Raising a lower bound a few Pauli strings at a time: one C–N σ bond and two lone pairs of the anion [CH2-]N=CC with its N–C3 bond stretched to 1.85 Å

The anion C₃H₆N⁻ (SMILES [CH2-]N=CC, with its heavy atoms numbered from the left), with its N–C3 bond stretched from 1.31 to 1.85 Å. We keep 6 electrons in 4 delocalized RHF/cc-pVDZ orbitals, named by their main parts, and freeze the other 26. Filled in the mean field: 1 = sp(N) + σ(N–C3), 2 = sp(N) − σ(N–C3), 3 = p(C3). Empty: 4 = σ*(N–C3).

With 3 up and 3 down electrons there are 16 determinants, which fit in 4 qubits. Qubits 1 and 2 say which orbital has no up electron, as 00, 10, 01 or 11 for orbitals 1 to 4, and qubits 3 and 4 say which has no down electron. In Pauli strings, with rounded coefficients in millihartree and without its constant or any very small terms, H is defined as the average of this sum and its image under the exchange of qubits 1 ↔ 3 and 2 ↔ 4:
−54 X1 + 247 Z1 − 44 X2 + 553 Z2 − 34 X1X2 − 54 X1Z2 + 34 Y1Y2 + 44 Z1X2 + 3 Z1Z2 + 31 X1X3 + 3 X1Z3 + 17 Z1Z3 + 22 X1X4 − 47 X1Z4 + 15 Z1X4 − 25 Z1Z4 + 24 X2X4 − 61 X2Z4 + 74 Z2Z4 + 14 X1X2X3 + 38 X1Z2X3 + 3 X1Z2Z3 − 10 Z1X2X3 − 15 Z1X2Z3 + 8 Z1Z2X3 − 6 Z1Z2Z3 + 36 X1X2X4 − 58 X1X2Z4 + 10 X1Z2X4 − 47 X1Z2Z4 − 27 Y1Y2X4 + 58 Y1Y2Z4 − 36 Z1X2X4 + 61 Z1X2Z4 − 2 Z1Z2X4 + 32 Z1Z2Z4 + 25 X1X2X3X4 − 41 Y1Y2X3X4 − 27 X1X2Z3X4 − 25 X1X2Z3Z4 + 31 X1Z2X3Z4 − 14 Y1Y2X3Z4 − 22 X1Z2Z3X4 + 8 X1Z2Z3Z4 + 25 Y1Y2Y3Y4 + 36 Y1Y2Z3X4 + 25 Y1Y2Z3Z4 + 24 Z1X2Z3X4 + 2 Z1X2Z3Z4 + 23 Z1Z2Z3Z4

E₀ is the lowest eigenvalue of this H. Its energy is linear in the moments, the expectation values of Pauli strings. As H is real, we can take the state to be real, so that strings with an odd number of Y's have moment zero. We also average the state over the exchange, so that a string and its image have the same moment. Minimizing ⟨H⟩ over all values of the moments that meet a chosen set of necessary conditions is a semidefinite program, and gives a lower bound (the moment or sum-of-squares hierarchy, or bootstrap).

The conditions that we impose are:
- Box bounds: every moment is within ±1.
- The square O†O has ⟨O†O⟩ ≥ 0 for every real combination O of the operators in a chosen basis, so that their moment matrix ⟨A†B⟩ is positive semidefinite. The basis can hold 1 and any string, times i if it has an odd number of Y's. Products follow from X² = Y² = Z² = 1, XY = iZ, YZ = iX and ZX = iY. A moment enters the program when it first appears in H or in a condition, so a larger basis can bring new unknowns. So we test a candidate on the known part of its matrix, leaving out the operators whose products with it are new moments.

This H is small enough to diagonalize, so we do that first. To make a trial state, we take the main kets of the exact lowest state, and optimize and round their amplitudes. This trial state, which we don't normalize, gives an upper bound. Its kets give the qubits in order, with Z = 1 on 0 and Z = −1 on 1.
ψ = 200|1111⟩ − 16|1010⟩ − 11|0000⟩ − 11|1000⟩ − 11|0010⟩ − 7|0101⟩ − 4|1110⟩ − 4|1011⟩
Its energy is U ≈ −753.403, and its correlation energy, counted from its first ket, is 19.4. By the gap we mean U minus the lower bound, and by a gain or loss a rise or fall of the lower bound. We also use E₀ to judge our progress and decide when to stop.

We start with these operators in the basis:
Basis: 1
The bound is then −2175.

At each step we look for single operators or small groups that would rule out the current minimizer, and shortlist them, mainly by cheap estimates that use ψ. We try each candidate by solving again, and keep the one that raises the bound most per operator. Those that we show or work through are picked afterwards: the winner, and a sample that favours large gains and violations. Choices are made before rounding, and ties or very near ties are broken arbitrarily. Gains, losses and computed bounds follow from the rounded gaps, so a very small gain or loss shows as zero. Moments, matrix entries, weights and other diagnostics are each rounded from unrounded values, so they can disagree in the last digits, or show as zero when small. Numbers are computed in floating point unless they are called proved. Proved bounds are rounded outwards, and the windows between them come from the printed numbers, as do percentages. By the minimizer we mean the optimal moments, taken near their analytic centre if they aren't unique.

In tables, O combines the new operators, and perhaps some already in the basis, so that its square has a negative average at the minimizer.

Step 1. The gap is 1422. We try 23 candidates, and show 10.
The off-diagonal moments that lower the minimizer's energy most, relative to ψ, are ⟨X2Z4⟩ = 1 (0.04 in ψ; coefficient −61 in ⟨H⟩, counting every term with this moment), ⟨Z1X2Z4⟩ = −1 (−0.04 in ψ; coefficient 61 in ⟨H⟩) and ⟨X1X2Z4⟩ = 1 (0.00 in ψ; coefficient −58 in ⟨H⟩).
add | O | ⟨O†O⟩ | in ψ | gain
X1, Z2, Z2Z4 | X1 − Z2 − Z2Z4 − 1 | −8.0 | 2.0 | 256
X1, X4, Z2Z3 | X1 + X4 + Z2Z3 − 1 | −8.0 | 2.0 | 87
X1, Z4, Z2Z4 | X1 − Z4 − Z2Z4 − 1 | −8.0 | 2.0 | 242
X1, X1Z2, Z2Z4 | X1 + X1Z2 − Z2Z4 − 1 | −8.0 | 3.9 | 202
X1, X1Z2, X1Z2Z4 | X1 + X1Z2 + X1Z2Z4 − 1 | −8.0 | 2.0 | 256
X1, X1X4, X1Z2Z3 | X1 − X1X4 − X1Z2Z3 − 1 | −8.0 | 2.0 | 87
X1, X1X4, X1Z2Z3X4 | X1 − X1X4 + X1Z2Z3X4 − 1 | −8.0 | 2.0 | 126
X1, X1Z4, X1Z2Z4 | X1 + X1Z4 + X1Z2Z4 − 1 | −8.0 | 2.0 | 242
X1, Z2Z4 | X1 − Z2Z4 − 1 | −3.0 | 4.9 | 84
X1, X1Z2Z4, X1X3Z4 | X1 + X1Z2Z4 − X1X3Z4 − 1 | −8.0 | 6.0 | 202
We keep X1, Z2 and Z2Z4.

The dual solution is a certificate: it writes ⟨H⟩ as the bound plus nonnegative terms, such as weighted squares. A term's slack is its value in ψ, so the slacks add up to the gap and show where the bound, or ψ, falls short. In a tight certificate, an operator's square can therefore have a large weight only if the operator nearly annihilates ψ. A certificate's split into squares isn't unique, so squares that we quote in different places can come from different splits.

Step 2. The gap is 1166. We try 51 candidates, and show 7.
Terms with most slack, taking at most one from each block: 61(1 − ⟨X2Z4⟩) has 58; 61(1 + ⟨Z1X2Z4⟩) has 58; 58(1 − ⟨X1X2Z4⟩) has 58.
(a) The minimizer has ⟨X2⟩ = 1 (−0.04 in ψ; coefficient −44 in ⟨H⟩), ⟨X1X4⟩ = −1 (0.00 in ψ; coefficient 22 in ⟨H⟩) and ⟨X1⟩ = 1 (0.01 in ψ; coefficient −54 in ⟨H⟩). For O = X1 + X4 − 1,
⟨O†O⟩ = 3 + 2⟨X1X4⟩ − 2⟨X1⟩ − 2⟨X2⟩ = 3.00 − 2.00 − 2.00 − 2.00 = −3.00, against 3.0 in ψ.
Adding X4 would constrain ⟨X2Z4⟩, ⟨X2⟩ and ⟨X1X4⟩, whose box-bound terms have slack 58 + 46 + 22 = 126. It gains 121.
(b) The minimizer has ⟨X1Z2X3⟩ = −1 (0.08 in ψ; coefficient 38 in ⟨H⟩) and ⟨X1Z4⟩ = 1 (0.01 in ψ; coefficient −47 in ⟨H⟩). For O = X1 − X1Z2X3 − 1,
⟨O†O⟩ = 3 − 2⟨X1Z4⟩ − 2⟨X1⟩ + 2⟨X1Z2X3⟩ = 3.00 − 2.00 − 2.00 − 2.00 = −3.00, against 3.1 in ψ.
Adding X1Z2X3 would constrain ⟨X1Z4⟩, ⟨X1Z2X3⟩ and ⟨X1X3⟩, whose box-bound terms have slack 46 + 41 + 29 = 116. It gains 76.
Gains from other candidates: iZ1Y2 → 115; X1X3 → 112; Z3Z4 → 22; X1Z2Z3 → 22; iZ1Y2Z4 → 125.
We keep iZ1Y2Z4. The new certificate has iZ1Y2Z4 in the square of Z2 + 0.98 iZ1Y2Z4 + 0.95 X1 + 0.72 Z2Z4 + …, with weight 31, and its cross terms with iZ1Y2Z4 supply all of the coefficient 61 of ⟨Z1X2Z4⟩ in ⟨H⟩.

Step 3. The gap is 1041. We try 50 candidates, and show 6.
Off the diagonal, the energy is lowered most by ⟨X2Z4⟩ = 1 (0.04 in ψ; coefficient −61 in ⟨H⟩), ⟨X1X2Z4⟩ = 1 (0.00 in ψ; coefficient −58 in ⟨H⟩), ⟨Y1Y2Z4⟩ = −0.82 (0.00 in ψ; coefficient 58 in ⟨H⟩) and ⟨X1Z4⟩ = 1 (0.01 in ψ; coefficient −47 in ⟨H⟩).
The minimizer has ⟨Z1X2X3⟩ = 1 (0.00 in ψ; coefficient −10 in ⟨H⟩), ⟨X1⟩ = 0.57 (0.01 in ψ; coefficient −54 in ⟨H⟩) and ⟨Z1X2⟩ = 0. For O = X1 − 0.9 Z3X4 − 0.5,
⟨O†O⟩ = 2.06 − 1.8⟨Z1X2X3⟩ − ⟨X1⟩ + 0.9⟨Z1X2⟩ = 2.06 − 1.80 − 0.57 + 0.00 = −0.31, against 2.1 in ψ.
Adding Z3X4 would bring in the new moment ⟨Z1Y2Z3Y4⟩, and constrain ⟨Z1X2X3⟩, whose box-bound term has slack 10. It gains 10.
Other candidates:
add | O | ⟨O†O⟩ | in ψ | gain
X1Z3 | Z2 + X1Z3 + 1 | −3.0 | 1.1 | 51
X1X4, X1Z2Z3X4 | Z2 + X1X4 − X1Z2Z3X4 + 1 | −8.0 | 0.12 | 99
X1Z4 | X1Z4 + 0.9 X1 + 0.9 iZ1Y2Z4 | −2.3 | 0.87 | 140
iY2Z4 | Z2 − iY2Z4 + Z2Z4 | −3.0 | 1.0 | 129
Y3Y4 | Z2 + Y3Y4 + 1.1 | −2.8 | 1.1 | 57
We keep X1Z4. To see why X1Z4 and X1 go together, note that X1Z4|1111⟩ = −X1|1111⟩. So this ket of ψ is annihilated by X1Z4 + X1. Its square averages to 0.062 in ψ, against 1.0 for X1Z4 alone. The new certificate has X1Z4 in the square of X1 + 0.74 X1Z4 − 0.42 Z2 + 0.23 iZ1Y2Z4 + …, with weight 98, and its cross terms with X1Z4 supply all of the coefficient 34 of ⟨Y1Y2⟩ in ⟨H⟩.

Step 4. The gap is 901. We try 50 candidates, and show 7.
(a) The minimizer has ⟨X1Z3⟩ = −1 (0.00 in ψ; coefficient 3 in ⟨H⟩), ⟨X1Z2Z3⟩ = −1 (0.00 in ψ; coefficient 3 in ⟨H⟩) and ⟨Z2⟩ = −0.99. For O = Z2 + X1Z3 + 1,
⟨O†O⟩ = 3 + 2⟨X1Z2Z3⟩ + 2⟨Z2⟩ + 2⟨X1Z3⟩ = 3.00 − 2.00 − 1.98 − 2.00 = −2.98, against 1.1 in ψ.
Adding X1Z3 would constrain ⟨Y1Y2Z3Z4⟩, ⟨X1Z2Z3Z4⟩, ⟨Z1Z2⟩, ⟨Z1⟩ and 2 more, whose box-bound terms have slack 25 + 8 + 6 + 4 + 6 = 49. It gains 52.
(b) The minimizer has ⟨X1X2⟩ = 1 (0.00 in ψ; coefficient −34 in ⟨H⟩) and ⟨X1X2Z4⟩ = 1 (0.00 in ψ; coefficient −58 in ⟨H⟩). For O = X1 − X2 + X1Z4,
⟨O†O⟩ = 3 − 2⟨X1X2⟩ + 2⟨Z2⟩ − 2⟨X1X2Z4⟩ = 3.00 − 2.00 − 1.98 − 2.00 = −2.98, against 1.1 in ψ.
Adding X2 would constrain ⟨X1X2Z4⟩, ⟨X2⟩ and ⟨X1X2⟩, whose box-bound terms have slack 58 + 46 + 34 = 138. It gains 114.
Gains from other candidates: X3 → 59; X3 and X1X2X4 → 124; X4 → 121; iY2Z4 → 115; X1X2Z4 → 137.
We keep X1X2Z4.

Step 5. The gap is 764. We try 51 candidates, and show 7.
Terms with most slack: the square of Z2 + 0.82 X1 + 0.54 Z2Z4 + 0.54 + … with weight 72 has 52; 23(1 + ⟨Z1Z2Z3Z4⟩) has 46.
Off the diagonal, the energy is lowered most by ⟨X1Z2X3⟩ = −1 (0.08 in ψ; coefficient 38 in ⟨H⟩), ⟨Y1Y2Z4⟩ = −0.67 (0.00 in ψ; coefficient 58 in ⟨H⟩), ⟨Y1Y2X3X4⟩ = 1 (0.11 in ψ; coefficient −41 in ⟨H⟩) and ⟨X1X2⟩ = 1 (0.00 in ψ; coefficient −34 in ⟨H⟩).
The minimizer has ⟨Y1Y2Z3X4⟩ = −1 (−0.10 in ψ; coefficient 36 in ⟨H⟩), ⟨Z1X2Z3X4⟩ = −1 (−0.15 in ψ; coefficient 24 in ⟨H⟩) and ⟨X1Z2⟩ = −0.11. For O = iY1X2Z3X4 − 0.7 X1 − 0.7 Z2,
⟨O†O⟩ = 1.98 + 1.4⟨Z1X2Z3X4⟩ + 1.4⟨Y1Y2Z3X4⟩ + 0.98⟨X1Z2⟩ = 1.98 − 1.40 − 1.40 − 0.11 = −0.93, against 1.6 in ψ.
Adding iY1X2Z3X4 would constrain ⟨Y1Y2Z3X4⟩ and ⟨Z1X2Z3X4⟩, whose box-bound terms have slack 32 + 20 = 52. It gains 56.
Other candidates:
add | O | ⟨O†O⟩ | in ψ | gain
X1X3 | Z2 + X1X3 + 1 | −2.8 | 1.1 | 99
Z2Z3 | X1 + X1Z4 + Z2Z3 | −2.8 | 1.1 | 19
X1Z2X3Z4 | Z2 + X1Z2X3Z4 + 1 | −2.8 | 1.1 | 79
iY1X2X3X4 | iY1X2X3X4 + 0.7 X1 + 0.7 Z2 | −0.93 | 1.7 | 63
iY1X2Y3Y4 | iY1X2Y3Y4 − 0.7 X1 − 0.7 Z2 | −0.93 | 1.7 | 57
Z1Y2X3Y4 | Z1Y2X3Y4 + 0.8 Z2Z4 + 0.8 iZ1Y2Z4 | −1.3 | 2.1 | 86
We keep X1X3. The new certificate has X1X3 in the square of X1 + 0.92 X1Z4 − 0.89 Z2 − 0.69 X1X3 + …, with weight 31, and its cross terms with X1X3 supply all of the coefficient 38 of ⟨X1Z2X3⟩ in ⟨H⟩.

Step 6. The gap is 665. We try 51 candidates, and show 7.
(a) The minimizer has ⟨X1Z3⟩ = −1 (0.00 in ψ; coefficient 3 in ⟨H⟩), ⟨X1Z2Z3⟩ = −1 (0.00 in ψ; coefficient 3 in ⟨H⟩) and ⟨Z2⟩ = −0.91. For O = Z2 + X1Z3 + 1,
⟨O†O⟩ = 3 + 2⟨X1Z2Z3⟩ + 2⟨Z2⟩ + 2⟨X1Z3⟩ = 3.00 − 2.00 − 1.82 − 2.00 = −2.82, against 1.1 in ψ.
Adding X1Z3 would constrain ⟨Y1Y2Z3Z4⟩, ⟨X1Z2Z3Z4⟩, ⟨Z1Z2⟩, ⟨Z1⟩ and 3 more, whose box-bound terms have slack 25 + 8 + 6 + 4 + 8 = 51. It gains 52.
(b) The minimizer has ⟨X1X2⟩ = 1 (0.00 in ψ; coefficient −34 in ⟨H⟩), ⟨X1X2Z3X4⟩ = 1 (0.11 in ψ; coefficient −27 in ⟨H⟩) and ⟨Z1X2⟩ = −0.40 (0.04 in ψ; coefficient 44 in ⟨H⟩). For O = Z1Y2X3Y4 + 0.8 Z2Z4 + 0.8 iZ1Y2Z4,
⟨O†O⟩ = 2.28 − 1.6⟨X1X2Z3X4⟩ − 1.6⟨X1X2⟩ + 1.28⟨Z1X2⟩ = 2.28 − 1.60 − 1.60 − 0.51 = −1.43, against 2.1 in ψ.
Adding Z1Y2X3Y4 would bring in the new moment ⟨X1Y2Z3Y4⟩, and constrain ⟨Y1Y2X3X4⟩, ⟨X1X2⟩ and ⟨X1X2Z3X4⟩, whose box-bound terms have slack 36 + 34 + 24 = 94. It gains 88.
Gains from other candidates: Z2Z3 → 25; iX1Y2Z4 → 55; iZ1Y2X4 → 74; iX1Z3Y4 → 80; iX1Y2Y3Y4 → 35.
We keep Z1Y2X3Y4. The new certificate has Z1Y2X3Y4 in the square of X1 + 0.72 X1Z4 + 0.6 iZ1Y2Z4 + 0.49 Z1Y2X3Y4 + …, with weight 58, and its cross terms with Z1Y2X3Y4 supply all of the coefficient −41 of ⟨Y1Y2X3X4⟩ in ⟨H⟩.

Step 7. The gap is 577. We try 51 candidates, and show 12.
(a) The minimizer has ⟨X1Z3⟩ = −1 (0.00 in ψ; coefficient 3 in ⟨H⟩), ⟨X1Z2Z3⟩ = −1 (0.00 in ψ; coefficient 3 in ⟨H⟩) and ⟨Z2⟩ = −0.92. For O = Z2 + X1Z3 + 1,
⟨O†O⟩ = 3 + 2⟨X1Z2Z3⟩ + 2⟨Z2⟩ + 2⟨X1Z3⟩ = 3.00 − 2.00 − 1.84 − 2.00 = −2.84, against 1.1 in ψ.
Adding X1Z3 would constrain ⟨Y1Y2Z3Z4⟩, ⟨Y1Y2Y3Y4⟩, ⟨X1Z2Z3Z4⟩, ⟨Z1Z2⟩ and 4 more, whose box-bound terms have slack 25 + 22 + 8 + 6 + 12 = 73. It gains 76.
(b) The minimizer has ⟨Z1X4⟩ = −1 (0.04 in ψ; coefficient 15 in ⟨H⟩), ⟨X2X4⟩ = −1 (−0.15 in ψ; coefficient 24 in ⟨H⟩), ⟨Y1Y2X4⟩ = 1 (0.11 in ψ; coefficient −27 in ⟨H⟩) and ⟨Z1X2⟩ = −0.27. For O = iZ1Z2Y4 + 0.6 Z2Z4 + 0.6 iZ1Y2Z4 + 0.5 X1X2Z4,
⟨O†O⟩ = 1.97 + 1.2⟨Z1X4⟩ + 1.2⟨X2X4⟩ − ⟨Y1Y2X4⟩ + 0.72⟨Z1X2⟩ = 1.97 − 1.20 − 1.20 − 1.00 − 0.19 = −1.62, against 1.7 in ψ.
Adding iZ1Z2Y4 would bring in the new moments ⟨Y1Z2Y4⟩ and ⟨X1Y2Y3Z4⟩, and constrain ⟨Y1Y2X4⟩, ⟨X1X4⟩, ⟨X2X4⟩ and ⟨Z1X4⟩, whose box-bound terms have slack 24 + 22 + 20 + 16 = 82. It gains 41.
Gains from other candidates: X2 → 36; X2 and iZ1Y2Z3Z4 → 130; Z2Z3 → 60; iX1Z3Y4 → 74; Y2Z3Y4 → 54; X1Z2Z3Z4 → 25; Y1X2Y3X4 → 72; iZ1Y2X3X4 → 26; iZ1Y2Y3Y4 → 64; Z1Y2Z3Y4 → 65.
We keep X1Z3. Note that X1Z3|1111⟩ = −X1|1111⟩. So this ket of ψ is annihilated by X1Z3 + X1. Its square averages to 0.029 in ψ, against 1.0 for X1Z3 alone. The new certificate has X1Z3 in the square of X1Z3 + 0.99 X1 + 0.1 iZ1Y2Z4 + 0.1 Z1Y2X3Y4 + …, with weight 124, and its cross terms with X1Z3 supply all of the coefficient 25 of ⟨Y1Y2Y3Y4⟩ in ⟨H⟩.

Step 8. The gap is 501. We try 50 candidates, and show 13.
Terms with most slack: 23(1 + ⟨Z1Z2Z3Z4⟩) has 46; the square of X1 + 0.72 X1Z4 + 0.69 Z2 + 0.5 iZ1Y2Z4 + … with weight 64 has 44.
(a) The minimizer has ⟨Y1Y2Z3X4⟩ = −1 (−0.10 in ψ; coefficient 36 in ⟨H⟩), ⟨Z1X2X4⟩ = 1 (0.16 in ψ; coefficient −36 in ⟨H⟩) and ⟨X1Z2Z3⟩ = 0.20. For O = iY1X2Z3X4 − 0.8 Z2 + 0.8 X1Z3,
⟨O†O⟩ = 2.28 + 1.6⟨Y1Y2Z3X4⟩ − 1.6⟨Z1X2X4⟩ − 1.28⟨X1Z2Z3⟩ = 2.28 − 1.60 − 1.60 − 0.26 = −1.18, against 1.9 in ψ.
Adding iY1X2Z3X4 would constrain ⟨Y1Y2Z3X4⟩, ⟨Z1X2X4⟩ and ⟨Z1X2Z3X4⟩, whose box-bound terms have slack 32 + 30 + 20 = 82. It gains 80.
(b) The minimizer has ⟨Z1Z2Z3⟩ = 1 (−0.98 in ψ), ⟨Z1⟩ = −1.00 and ⟨Z1Z4⟩ = 1. For O = X1 + X1Z3 + iY1Z4,
⟨O†O⟩ = 3 + 2⟨Z1⟩ − 2⟨Z1Z4⟩ − 2⟨Z1Z2Z3⟩ = 3.00 − 2.00 − 2.00 − 2.00 = −3.00, against 1.0 in ψ.
Adding iY1Z4 would constrain ⟨Z1Z2Z3⟩ and ⟨Z1Z4⟩, whose box-bound terms have slack 12 + 1 = 13. It gains 22.
Gains from other candidates: iY1Z2Z3 → 75; X1X2X4 → 77; iY1X2X4 → 67; Y1X2Y4 → 58; iY1Z2Z4 → 69; iY2X3X4 → 35; iY2Z3X4 → 34; Y1X2Y3X4 → 41; Y1X2Z3Y4 → 65; Z1Y2Y3X4 → 34; iZ1Y2Y3Y4 → 43.
We keep iY1X2Z3X4.

Step 9. The gap is 421. We try 54 candidates, and show 9.
(a) The minimizer has ⟨Z1X4⟩ = −1 (0.04 in ψ; coefficient 15 in ⟨H⟩), ⟨Z1X2Z3⟩ = 1 (−0.04 in ψ; coefficient −15 in ⟨H⟩) and ⟨Z1X2X4⟩ = 0.47. For O = X1X2 + 0.8 X1Z3 + 0.8 iY1X2Z3X4,
⟨O†O⟩ = 2.28 + 1.6⟨Z1X4⟩ − 1.6⟨Z1X2Z3⟩ − 1.28⟨Z1X2X4⟩ = 2.28 − 1.60 − 1.60 − 0.60 = −1.52, against 2.2 in ψ.
Adding X1X2 would bring in the new moment ⟨X1Y2Y3Z4⟩, and constrain ⟨X1X4⟩, ⟨Z1X4⟩ and ⟨Z1X2Z3⟩, whose box-bound terms have slack 22 + 16 + 16 = 54. It gains 72.
(b) The minimizer has ⟨Z1Z2Z3⟩ = 1 (−0.98 in ψ), ⟨Z1⟩ = −0.99 and ⟨Z1Z2⟩ = 0.83. For O = X1 + 0.9 X1Z3 + 0.9 iY1Z2Z3,
⟨O†O⟩ = 2.62 + 1.8⟨Z1⟩ − 1.8⟨Z1Z2Z3⟩ − 1.62⟨Z1Z2⟩ = 2.62 − 1.78 − 1.80 − 1.34 = −2.30, against 1.0 in ψ.
Adding iY1Z2Z3 would constrain ⟨Z1Z2Z3Z4⟩, ⟨X1X2Z3Z4⟩ and ⟨Z1Z2Z3⟩, whose box-bound terms have slack 46 + 25 + 12 = 83. It gains 74.
Gains from other candidates: iY1Z3 → 52; X1X2X4 → 73; iY1Z2Z4 → 67; Z1Z2Z4 and Z1Z2Z3Z4 → 143; X1X3Z4 → 44; iX1X2Y3X4 → 58; iY1Z2Z3Z4 → 54.
We keep iY1Z2Z3. Note that iY1Z2Z3|1111⟩ = −X1Z3|1111⟩. So this ket of ψ is annihilated by iY1Z2Z3 + X1Z3. Its square averages to 0.043 in ψ, against 1.0 for iY1Z2Z3 alone. The new certificate has iY1Z2Z3 in the square of X1Z3 − 0.85 Z2 + 0.64 iY1Z2Z3 − 0.51 iZ1Y2Z4 + …, with weight 38, and its cross terms with iY1Z2Z3 supply all of the coefficient −25 of ⟨X1X2Z3Z4⟩ in ⟨H⟩.

Step 10. The gap is 347. We try 51 candidates, and show 14.
(a) The minimizer has ⟨Z1X4⟩ = −1 (0.04 in ψ; coefficient 15 in ⟨H⟩), ⟨Z1X2Z3⟩ = 1 (−0.04 in ψ; coefficient −15 in ⟨H⟩) and ⟨Z1X2X4⟩ = 0.51. For O = X1X2 + 0.8 X1Z3 + 0.8 iY1X2Z3X4,
⟨O†O⟩ = 2.28 + 1.6⟨Z1X4⟩ − 1.6⟨Z1X2Z3⟩ − 1.28⟨Z1X2X4⟩ = 2.28 − 1.60 − 1.60 − 0.65 = −1.57, against 2.2 in ψ.
Adding X1X2 would bring in the new moment ⟨X1Y2Y3Z4⟩, and constrain ⟨X1X4⟩, ⟨Z1X4⟩ and ⟨Z1X2Z3⟩, whose box-bound terms have slack 22 + 16 + 16 = 54. It gains 73.
(b) The minimizer has ⟨Z1Z3⟩ = −1 (0.99 in ψ), ⟨Z1Z2⟩ = 0.69 and ⟨Z1Z4⟩ = 1. For O = X1Z2 − 0.9 X1Z3 − 0.9 iY1Z2Z3,
⟨O†O⟩ = 2.62 − 1.8⟨Z1Z4⟩ + 1.8⟨Z1Z3⟩ − 1.62⟨Z1Z2⟩ = 2.62 − 1.80 − 1.80 − 1.12 = −2.10, against 1.1 in ψ.
Adding X1Z2 would bring in the new moment ⟨X1Y2Y3X4⟩, and constrain ⟨Z1Z3⟩ and ⟨Z1Z4⟩, whose box-bound terms have slack 34 + 1 = 35. It gains 42.
Gains from other candidates: iY1 → 46; X1X2, iY1Z2 and X2X4 → 188; iX1Y2 → 28; iY1Z2 → 35; iY1Z3 → 53; X2X4 → 65; Z1X2Z3 and X2Z3X4 → 91; X1X2X4 → 72; iY1X2X4 → 36; Y1Y2X4 → 29; X1X2X3X4 → 61; iX1X2Y3X4 → 61.
We keep X1X2. Note that X1X2|1111⟩ = −X1X2Z4|1111⟩. So this ket of ψ is annihilated by X1X2 + X1X2Z4. Its square averages to 0.062 in ψ, against 1.0 for X1X2 alone. The new certificate has X1X2 in the square of X1X2Z4 + 0.95 X1X2 − 0.85 X1 + 0.69 iY1Z2Z3 + …, with weight 19.

Step 11. The gap is 273.5. We try 50 candidates, and show 10.
(a) The minimizer has ⟨Z1Z3⟩ = −1 (0.99 in ψ) and ⟨Z1⟩ = −0.95. For O = X1 + X1Z3 − iY1Z3,
⟨O†O⟩ = 3 + 4⟨Z1⟩ + 2⟨Z1Z3⟩ = 3.00 − 3.80 − 2.00 = −2.80, against 1.0 in ψ.
Adding iY1Z3 would constrain ⟨Z1Z3⟩, ⟨X2X4⟩ and ⟨Z1X2Z3Z4⟩, whose box-bound terms have slack 34 + 20 + 2 = 56. It gains 59.5.
(b) The minimizer has ⟨Y1Y2X4⟩ = 1 (0.11 in ψ; coefficient −27 in ⟨H⟩) and ⟨X2X4⟩ = −1 (−0.15 in ψ; coefficient 24 in ⟨H⟩). For O = iZ1Z2Y4 + 0.7 X1X2Z4 + 0.7 iZ1Y2Z4,
⟨O†O⟩ = 1.98 − 1.4⟨Y1Y2X4⟩ + 1.4⟨X2X4⟩ = 1.98 − 1.40 − 1.40 = −0.82, against 1.6 in ψ.
Adding iZ1Z2Y4 would bring in the new moments ⟨Y1Z2Y4⟩ and ⟨Y1Z2Z3Y4⟩, and constrain ⟨Y1Y2X4⟩ and ⟨X2X4⟩, whose box-bound terms have slack 24 + 20 = 44. It gains 32.9.
Gains from other candidates: iY1X3 → 38.9; X1Z2Z3 → 26.5; iY1X2X3 → 27.1; X1X2X4 → 71.5; iY1X3Z4 → 61.1; X2X3X4 → 66.3; iX1X2Y3X4 → 63.1; X1Y2X3Y4 → 23.5.
We keep X1X2X4.

Step 12. The gap is 202.0. We try 50 candidates, and show 9.
Terms with most slack: the square of X1 + 0.79 X1Z4 + 0.56 iZ1Y2Z4 − 0.49 X1X3 + … with weight 44 has 35; 27(1 − ⟨Y1Y2X4⟩) has 24; 25(1 + ⟨X1X2X3X4⟩) has 22.
Off the diagonal, the energy is lowered most by ⟨Y1Y2X4⟩ = 1 (0.11 in ψ; coefficient −27 in ⟨H⟩), ⟨X1X2X3X4⟩ = −1 (−0.10 in ψ; coefficient 25 in ⟨H⟩), ⟨X1Z2Z3X4⟩ = 1 (0.00 in ψ; coefficient −22 in ⟨H⟩) and ⟨X1Z2X3Z4⟩ = −0.73 (−0.05 in ψ; coefficient 31 in ⟨H⟩).
add | O | ⟨O†O⟩ | in ψ | gain
Z3 | Z3 − 0.7 Z2 + 0.7 X1Z4 | −0.94 | 0.59 | 25.1
Z3, iX2X3Y4 | Z3 + X1Z4 + iX2X3Y4 | −3.0 | 2.6 | 81.2
X4, iZ2Z3Y4 | X4 + 0.9 X1X3 − 0.9 iZ2Z3Y4 | −1.8 | 0.86 | 57.2
X3X4 | X3X4 + 0.7 X1 + 0.7 X1X2X4 + 0.6 X1X2 | −2.2 | 2.0 | 33.0
Z3Z4 | Z3Z4 + 0.7 X1 − 0.7 Z2Z4 | −0.94 | 0.59 | 20.0
iY1X2Z4 | iY1X2Z4 + 0.6 X1X2 + 0.6 X1X3 − 0.6 X1Z3 | −1.7 | 0.94 | 31.3
iY1X3Z4 | iY1X3Z4 + 0.9 X1X2 + 0.9 X1X2Z4 | −2.3 | 1.1 | 57.0
iX1X2Y3X4 | X1Z4 + 0.8 iX1X2Y3X4 + 0.6 X1 | −0.61 | 0.66 | 30.2
X1Y2X3Y4 | Z2Z4 − 0.8 X1Y2X3Y4 + 0.6 Z2 | −0.61 | 0.67 | 23.8
We keep iY1X3Z4. Note that iY1X3Z4|1111⟩ = −X1X3|1111⟩. So this ket of ψ is annihilated by iY1X3Z4 + X1X3. Its square averages to 0.043 in ψ, against 1.0 for iY1X3Z4 alone. The new certificate has iY1X3Z4 in the square of iY1X3Z4 + 0.79 Z2Z4 + 0.77 Z2 + 0.67 X1X3 + …, with weight 19.

Step 13. The gap is 145.0. We try 51 candidates, and show 10.
Off the diagonal, the energy is lowered most by ⟨X1Z2X3Z4⟩ = −0.80 (−0.05 in ψ; coefficient 31 in ⟨H⟩), ⟨X1X2X3X4⟩ = −1 (−0.10 in ψ; coefficient 25 in ⟨H⟩) and ⟨X1X2Z4⟩ = 0.34 (0.00 in ψ; coefficient −58 in ⟨H⟩).
add | O | ⟨O†O⟩ | in ψ | gain
X3 | X3 + 0.7 X1X2 + 0.7 X1X2X4 | −0.88 | 1.8 | 25.7
Z3 | Z3 + 0.7 X1Z4 + 0.7 Z2Z4 | −0.86 | 0.61 | 41.6
iX3Y4 | iX3Y4 + 0.7 X1Z4 + 0.7 X1X2Z4 | −0.88 | 1.8 | 36.3
X1Z2Z3 | X1Z2Z3 + 0.7 X1Z4 + 0.7 Z2Z4 | −0.86 | 0.61 | 39.1
iZ1X2Y4 | iZ1X2Y4 + 0.9 iY1X3Z4 − 0.9 iY1X2Z3X4 | −2.3 | 2.2 | 14.1
Z1Z2Z4 | Z1Z2Z4 + 0.6 iY1Z2Z3 − 0.4 X1X2Z4 + 0.7 | −1.1 | 0.63 | 37.5
X2X3X4 | X2X3X4 + 0.6 X1 + 0.6 X1X2 − 0.6 Z1Y2X3Y4 | −1.5 | 0.76 | 42.3
iX2X3Y4 | iX2X3Y4 + 0.8 X1Z4 + 0.6 X1X2Z4 + 0.5 iZ1Y2Z4 | −1.4 | 2.1 | 38.5
X1Z2Z3Z4 | X1Z2Z3Z4 + 0.7 X1 + 0.7 Z2 | −0.86 | 0.61 | 17.8
iY1Z2X3Z4 | iY1Z2X3Z4 − 0.9 X1X3 + 0.9 iZ1Y2Z4 | −2.0 | 0.86 | 39.8
We keep X2X3X4.

If a square averages to −v at the minimizer, forcing it up to zero should raise the bound by about kv²/2, where k is its stiffness. A new operator often gains more than that, since it allows other squares too. One extra solve gives the stiffness of every square: 1/k = gᵀ(∇²Φ)⁻¹g, where g is the gradient of that average with respect to the independent moments, and Φ = −μ Σ log det is the interior-point solver's barrier, summed over the blocks and scalar inequalities, at the central path's point with μ = gap/200. These estimates can be a poor guide, so we leave them out at steps where box bounds account for much of the gap.

Step 14. The gap is 102.7. We try 51 candidates, and show 9.
Terms with most slack: the square of Z2 + 0.98 X1 + 0.73 Z2Z4 + 0.63 iZ1Y2Z4 + … with weight 51 has 40.
Off the diagonal, the energy is lowered most by ⟨X1X2Z4⟩ = 0.44 (0.00 in ψ; coefficient −58 in ⟨H⟩), ⟨X1Z2X3Z4⟩ = −0.66 (−0.05 in ψ; coefficient 31 in ⟨H⟩) and ⟨Z1X2⟩ = −0.39 (0.04 in ψ; coefficient 44 in ⟨H⟩).
add | lowest eigenvector of the enlarged matrix | eigenvalue −v | eigenvector's square in ψ | k | kv²/2 | gain
iY1 | 0.6 X1 − 0.5 iY1 + 0.4 X1Z3 + 0.3 X1X2 + … | −0.46 | 0.17 | 130 | 14 | 33.5
Z3 | 0.6 Z3 + 0.5 X1Z4 + 0.3 Z2Z4 + 0.3 + … | −0.84 | 0.17 | 120 | 42 | 31.7
iY1X2, X1Z3Z4 | 0.6 X1Z3Z4 − 0.5 iY1X2 + 0.3 X1X2 + 0.4 + … | −1.2 | 0.11 | 28 | 20 | 37.7
iY1Z2 | 0.7 iY1Z2 − 0.4 X1X3 + 0.3 iY1Z2Z3 − 0.3 X1Z4 + … | −0.74 | 0.19 | 120 | 33 | 28.0
iY1Z4 | 0.6 iY1Z4 − 0.4 X1Z4 + 0.4 iY1Z2Z3 − 0.3 X1 + … | −0.53 | 0.11 | 250 | 35 | 27.9
X1Z2Z3 | 0.6 X1Z2Z3 + 0.5 Z2Z4 + 0.3 X1Z4 − 0.3 iY1Z2Z3 + … | −0.93 | 0.11 | 150 | 65 | 29.6
iY1Z2X3 | 0.6 iY1Z2X3 − 0.6 X1 − 0.3 X2X3X4 + 0.2 X1X3 + … | −0.92 | 0.091 | 100 | 42 | 17.9
X1Z3Z4 | 0.7 X1Z3Z4 + 0.3 Z2 − 0.2 iY1Z2Z3 + 0.6 + … | −0.79 | 0.10 | 120 | 37 | 12.0
Y1Y2X3Z4 | 0.6 Y1Y2X3Z4 − 0.5 X1X2Z4 − 0.5 X1X2 − 0.3 + … | −0.60 | 0.43 | 120 | 22 | 17.9
We keep iY1. The new certificate has iY1 in the square of X1 − 0.72 iY1 − 0.64 Z2 + 0.33 X1X2 + …, with weight 80, and its cross terms with iY1 supply 38 of the coefficient 44 of ⟨Z1X2⟩ in ⟨H⟩.

Steps 15 to 21, showing only what we keep:
step | gap | add | O | ⟨O†O⟩ | in ψ | gain
15 | 69.2 | Z3 | Z3 + 0.8 X1Z4 + 0.7 Z2Z4 | −0.77 | 0.76 | 28.3
16 | 40.9 | Z1X2Z4 | Z3 + 0.8 Z1X2Z4 + 0.7 | −1.0 | 0.77 | 15.9
17 | 25.03 | iX1X2X3Y4 | X1Z3 + 0.9 iY1 + 0.6 iY1X3Z4 − 0.5 X1X2Z4 + 0.5 iX1X2X3Y4 + 0.4 X1X3 | −0.14 | 0.39 | 11.29
18 | 13.74 | iY2X4 | Z2 + 0.5 Z2Z4 + 0.3 iY2X4 + 0.1 X1X2X4 + 0.1 X2X3X4 + 0.5 | −0.030 | 0.035 | 4.97
19 | 8.77 | Y1Y2 | X1X2 + Y1Y2 + 0.8 X1X2X4 + 0.7 iY1X2Z3X4 + 0.6 X1X3 + 0.5 iY1X3Z4 | −0.24 | 0.074 | 3.52
20 | 5.25 | X1X2X3X4 | X1X2X3X4 − 0.9 iX1X2X3Y4 + 0.8 Z2 + 0.2 iY2X4 − 0.2 iY1X3Z4 + 0.9 | −0.053 | 0.044 | 2.04
21 | 3.21 | iY1X2 | X1X2 − iY1X2 + 0.8 iY1X3Z4 + 0.7 X1X3 + 0.7 Z1X2Z4 − 0.6 iZ1Y2Z4 | −0.12 | 0.068 | 1.40

With 23 operators added, the bound is −755.208 and the gap is 1.805. We stop here to keep the program small.

Putting every allowed operator into the basis would leave a gap of 0.088.

To see which of the first 18 choices still matter, we take each out of the final basis in turn:
operators | gain when added | loss if removed now
X1, Z2, Z2Z4 | 256 | 300
iZ1Y2Z4 | 125 | 43.3
X1Z4 | 140 | 59.3
X1X2Z4 | 137 | 7.98
X1X3 | 99 | 60.4
Z1Y2X3Y4 | 88 | 24.15
X1Z3 | 76 | 79.0
iY1X2Z3X4 | 80 | 54.2
iY1Z2Z3 | 74 | 57.3
X1X2 | 73 | 44.5
X1X2X4 | 71.5 | 0.704
iY1X3Z4 | 57.0 | 31.1
X2X3X4 | 42.3 | 3.77
iY1 | 33.5 | 23.33
Z3 | 28.3 | 12.74
Z1X2Z4 | 15.9 | 10.01
iX1X2X3Y4 | 11.29 | 2.46
iY2X4 | 4.97 | 4.05

A cheaper search takes the candidate with the highest score per operator at each step, without trying the others. Let −v be the lowest eigenvalue that the candidate's block would have at the minimizer, and s the average in ψ of that eigenvector's square. From the same start, each score picks up to 13 operators, and stops sooner if it finds no candidate that fits. These are its picks, and the gap after each:
By the violation v: X1, Z2 and X4 → 1226; X1Z2Z3 → 1187; Z3X4 → 1090; Z3Z4 → 1050; Z1Z2 → 985; Z1 → 923; Z2Y3Y4 → 782; X3X4 → 668; Z4 → 469; X1X3Z4 → 374; X2Y3Y4 → 260.8.
By the relative violation v/(v + s): X1 and Z2 → 1316; X1Z2 → 1314; Z3 → 1308; Z2Z4 → 1066; X1Z3 → 1066; X1Z2Z3 → 1050; Z3Z4 → 1044; Z1Z2Z4 → 986; Z1Z3 → 952; Z2X4 → 736; iZ1Z2Y4 → 711; Z3X4 → 661.
By their product v²/(v + s): X1, Z2 and X4 → 1226; Z2Z3X4 → 1101; X1Z3 → 1083; X1Z4 → 968; X1Z2Z3Z4 → 837; X3X4 → 737; Z1Z2 → 679; Z2X4 → 627; iZ2Y3Z4 → 497; iY1 and iY1Z3Z4 → 432.
The search above left 202.0 after 13 operators.

The sum-of-squares certificate for the conditions that we chose, rounded to rational numbers and verified in exact arithmetic, proves E₀ ≥ −755.209. These are some of its main squares:
weight | operator | slack
133 | Z2 + 0.49 Z2Z4 + 0.24 Z3 + 0.77 + … | 0.19
100 | X1 + 0.53 X1Z4 + 0.5 X1Z3 − 0.29 Z1X2Z4 + … | 0.27
30 | Z3 + 0.3 X2X3X4 − 0.28 Z2Z4 + 1.27 + … | 0.13
16 | iY1 − 0.93 iY1Z2Z3 + 0.84 X1Z4 − 0.76 X1Z3 + … | 0.73
11 | iY1X2 − 0.87 Z1X2Z4 + 0.86 iZ1Y2Z4 + 0.78 Y1Y2 + … | 0.07
10 | iX1X2X3Y4 + 0.89 iY1X3Z4 − 0.88 X1X2X3X4 + 0.69 X1X3 + … | 0.29

With the trial state, we have proved −755.209 ≤ E₀ ≤ −753.403, a window of 1.806, or 9.3% of ψ's correlation energy. Our earlier diagonalization gave E₀ ≈ −753.491, so the lower bound is off by 1.718 and the upper by 0.088.